O(3) quantum rotors on the honeycomb lattice

Each site of the infinite honeycomb lattice has a unit vector n with 3 components, whose squared angular momentum L² has levels l(l + 1). A site has 3 neighbours.
H = ½ Σ L_i² − 3 Σ_⟨ij⟩ n_i·n_j.
Bound the ground-state energy per site, e.

Bounds are rounded outwards (lower ones down, upper ones up). Gaps come from the printed bounds.

Write the coupling as −(9/2)n·γn, where the matrix γ has 1/3 on bonds. Then −1 ≤ γ ≤ 1, and dropping L² gives e ≥ −9/2. Next give each bond the share |γ_ij| of its ends' kinetic energy. Its ground state is rotation invariant, and there it is |γ_ij| times the pendulum L² − 9 cos θ, with cos θ = n_i·n_j, which is tridiagonal on the zonal harmonics C_l, since cos θ C_l = ((l + 1)C_(l+1) + l C_(l−1))/(2l + 1). Its off-diagonal entries are negative, so putting any positive numbers in place of the C_l bounds it by the least ratio of a row's value to its C_l. Successive ratios C_l/C_(l−1) = 0.586, 0.36, 0.235, 0.163, 0.135, 1, 1, … give at least −5.28. The shares add up to ½ per site, so e ≥ −2.640.

Completing a square gives L_i² ≥ div F_i − F_i² for any tangent field F_i. For a matrix B = b(γ), let F_i be the part of (Bn)_i tangent to the sphere, and s = n_i·(Bn)_i. Then L_i² ≥ 2(B_ii − s) + s² − (Bn)_i², and s² − 2s ≥ −1. What is left of H is a quadratic form in unit vectors, which its extreme eigenvalue bounds, so
e ≥ tr b − 1/2 − ½ max(b² + 9γ),
with the trace taken per site and the maximum over −1 ≤ γ ≤ 1. Closed walks give tr γ² = 3/3² = 1/3, tr γ⁴ = 15/3⁴ and tr γ⁶ = 93/3⁶, while tr γ = tr γ³ = tr γ⁵ = 0.
b = 2.43 − 1.85γ has tr b = 2.43 and b² + 9γ = 5.9049 + 0.009γ + 3.4225γ² ≤ 9.337, so e ≥ −2.739.
b = 2.96 − 1.82γ − 0.81γ² has tr b = 2.69 and b² + 9γ = 8.7616 − 1.7744γ − 1.4828γ² + 2.9484γ³ + 0.6561γ⁴ ≤ 9.109, so e ≥ −2.365.
b = 3.01 − 1.5γ − 0.76γ² − 0.5γ³ has tr b ≈ 2.75667 and b² + 9γ = 9.0601 − 0.03γ − 2.3252γ² − 0.73γ³ + 2.0776γ⁴ + 0.76γ⁵ + 0.25γ⁶ ≤ 9.063, so e ≥ −2.275.
The spherical model's b = √(9 − 9γ) has tr b ≥ 2.8330 by Gauss quadrature, so e ≥ −2.167, which is the spin-wave energy less 1/2.

From above, independent rotors with |ψ|² = exp(κ cos θ) have ⟨cos θ⟩ = m(κ) = coth κ − 1/κ and energy ¼κm − (9/2)m². At κ = 5.4, m = 0.81486 and e ≤ −1.887. The bound from a Jastrow state, |ψ|² = exp(−0.46 × potential energy), is only −0.876.

The table collects the lower bounds, by the degree of b. Gaps to −1.887 are relative to the best trial state's |e|, 1.887.
method | e ≥ | gap | seconds
single bonds | −2.640 | 40% | –
degree 1 | −2.739 | 45% | 0.005
degree 2 | −2.365 | 25% | 0.01
degree 3 | −2.275 | 21% | 0.007
degree 5 | −2.199 | 17% | 0.02
degree 8 | −2.178 | 15% | 0.06
square root | −2.167 | 15% | 0.08
So −2.167 ≤ e ≤ −1.887. Second-order perturbation theory gives −(3/2 × 9)/6 ≈ −2.250, below the proved floor. Spin waves give −9/2 + 2.833 ≈ −1.67, above a trial state.

With the coupling scaled, and the better lower bound's gap relative to the size of the upper bound:
factor | e ≥ (bonds) | e ≥ (square root) | e ≤ | state | gap
1/8 | −0.0990 | −0.0522 | −0.0326 | Jastrow | 60%
1/4 | −0.341 | −0.209 | −0.112 | Jastrow | 87%
1/2 | −1.017 | −0.747 | −0.527 | product | 42%
2 | −6.26 | −5.50 | −5.14 | product | 7.0%
4 | −14.03 | −12.84 | −12.37 | product | 3.8%
16 | −63.80 | −61.17 | −60.37 | product | 1.3%